Rydberg blockade on a king's graph with vacancies (26 atoms), at detuning Δ = 0

26 atoms sit on a square grid of spacing 1 (dots are empty):
  .  1  2  3  4  5
  6  7  8  .  .  .
  9 10 11 12 13 14
 15  .  . 16 17 18
 19 20  .  . 21  .
 22  . 23 24 25 26
A radius of 1.6 blockades 52 pairs. No such pair may be doubly excited. In units of half the Rabi frequency, H = −Σ σˣᵢ − Δk on the allowed configurations, where k counts excited atoms and Δ = 0. Bound the lowest energy E₀.

Bounds, including those on Hψ/ψ, ⟨k⟩ and the cliques' levels, are rounded outwards (lower ones down, upper ones up). Widths come from the printed bounds.

Keeping the blockade only inside the cliques {1,6,7}, {2,3,8}, {4,5}, {9,10,15}, {11,12,16}, {13,14,17,18}, {19,20,22}, {21,25,26}, {23,24} enlarges the space, which can only lower the energy. Each clique is then a superatom whose drive grows as √size, with lowest level −√4 = −2, −√3 > −1.733 and −√2 > −1.415, so E₀ ≥ −2 − 6×1.733 − 2×1.415 = −15.228.

Off-diagonal elements are ≤ 0, so E₀ ≥ min Hψ/ψ for any ψ > 0 (Barta). The N(k) configurations with k excitations leave at most F(k) atoms free to be excited. Take ψ = 0.58ᵏ. Then Hψ/ψ (last column) is lowest for an excited set that leaves the most free:
k | N | such a set | its free atoms | F | −k/0.58 − 0.58F ≥
0 | 1 | {} | {1…26} | 26 | −15.08
1 | 26 | {5} | {1,2,3,6…26} | 24 | −15.65
2 | 273 | {3,5} | {1,6,7,9…26} | 21 | −15.63
3 | 1509 | {5,22,23} | {1,2,3,6…18,21,25,26} | 19 | −16.2
4 | 4805 | {3,5,22,23} | {1,6,7,9…18,21,25,26} | 16 | −16.18
5 | 9069 | {1,3,5,22,23} | {9…18,21,25,26} | 13 | −16.17
6 | 10,058 | {1,3,5,9,19,23} | {11,12,13,14,16,17,18,21,25,26} | 10 | −16.15
7 | 6268 | {1,3,5,9,11,19,23} | {13,14,17,18,21,25,26} | 7 | −16.13
8 | 1963 | {1,3,5,9,11,19,23,25} | {13,14,17,18} | 4 | −16.12
9 | 225 | {1,3,5,9,11,13,19,21,23} | {} | 0 | −15.52
So this ψ gives E₀ ≥ −16.20. From above, ψ = 0.55ᵏ weights the rows by N×0.3025ᵏ ≈ 1, 7.87, 25.0, 41.8, 40.2, 23.0, 7.71, 1.45, 0.138, 0.00477. The unrounded weights give ⟨k⟩ ≥ 3.486, so E₀ ≤ −(2/0.55)⟨k⟩ ≤ −12.67.

Now let ψ be any function of k. Barta gives E₀ ≥ −16.13 if every ratio r(k) = ψ(k+1)/ψ(k) has F(k)r(k) ≤ 16.13 − k/r(k−1). Rounding each down:
  r(0) = 16.13/26 → 0.62
  r(1) = (16.13 − 1/0.62)/24 → 0.604
  r(2) = (16.13 − 2/0.604)/21 → 0.61
  r(3) = (16.13 − 3/0.61)/19 → 0.59
  r(4) = (16.13 − 4/0.59)/16 → 0.584
  r(5) = (16.13 − 5/0.584)/13 → 0.582
  r(6) = (16.13 − 6/0.582)/10 → 0.582
  r(7) = (16.13 − 7/0.582)/7 → 0.586
  r(8) = (16.13 − 8/0.586)/4 → 0.619
and finally 16.13 − 9/0.619 ≈ 1.6 ≥ 0. This is a tridiagonal eigenproblem with squared off-diagonals (k+1)F(k) = 26, 48, 63, 76, 80, 78, 70, 56, 36. Rayleigh's upper bound replaces F(k) by its mean (k+1)N(k+1)/N(k), giving 26, 2²×273/26 ≈ 42.0, 3²×1509/273 ≈ 49.7, 4²×4805/1509 ≈ 50.9, 5²×9069/4805 ≈ 47.2, 6²×10058/9069 ≈ 39.9, 7²×6268/10058 ≈ 30.5, 8²×1963/6268 ≈ 20.0, 9²×225/1963 ≈ 9.28.

Barta's and Rayleigh's bounds, each optimized separately, with parameters counted after symmetry and widths relative to the 13.0796 that driving provably gains:
  ψ(k), from the two tridiagonal eigenvalues (9 parameters): [−16.1203, −12.6986], 26%
  a factor per excited atom (26 parameters, 0.7 s): [−15.0035, −13.0267], 15%
  × a function of k (34 parameters, 0.9 s): [−14.5974, −13.0321], 12%
  × a factor per free atom (56 parameters, 8 s): [−13.3145, −13.0764], 1.8%
  × pair factors at distance 2 in the blockade graph (104 parameters, 72 s): [−13.2310, −13.0771], 1.2%
  eigenvector (all 34,197 configurations, 0.2 s): [−13.0797, −13.0796]

Elsewhere ψ(k) gives [−5.77, −5.23] at Δ = −4, [−27.90, −22.88] at Δ = 2 and [−181.77, −180.46] at Δ = 20. For large Δ the ends approach −9Δ − 36/Δ and −9Δ − 9.28/Δ.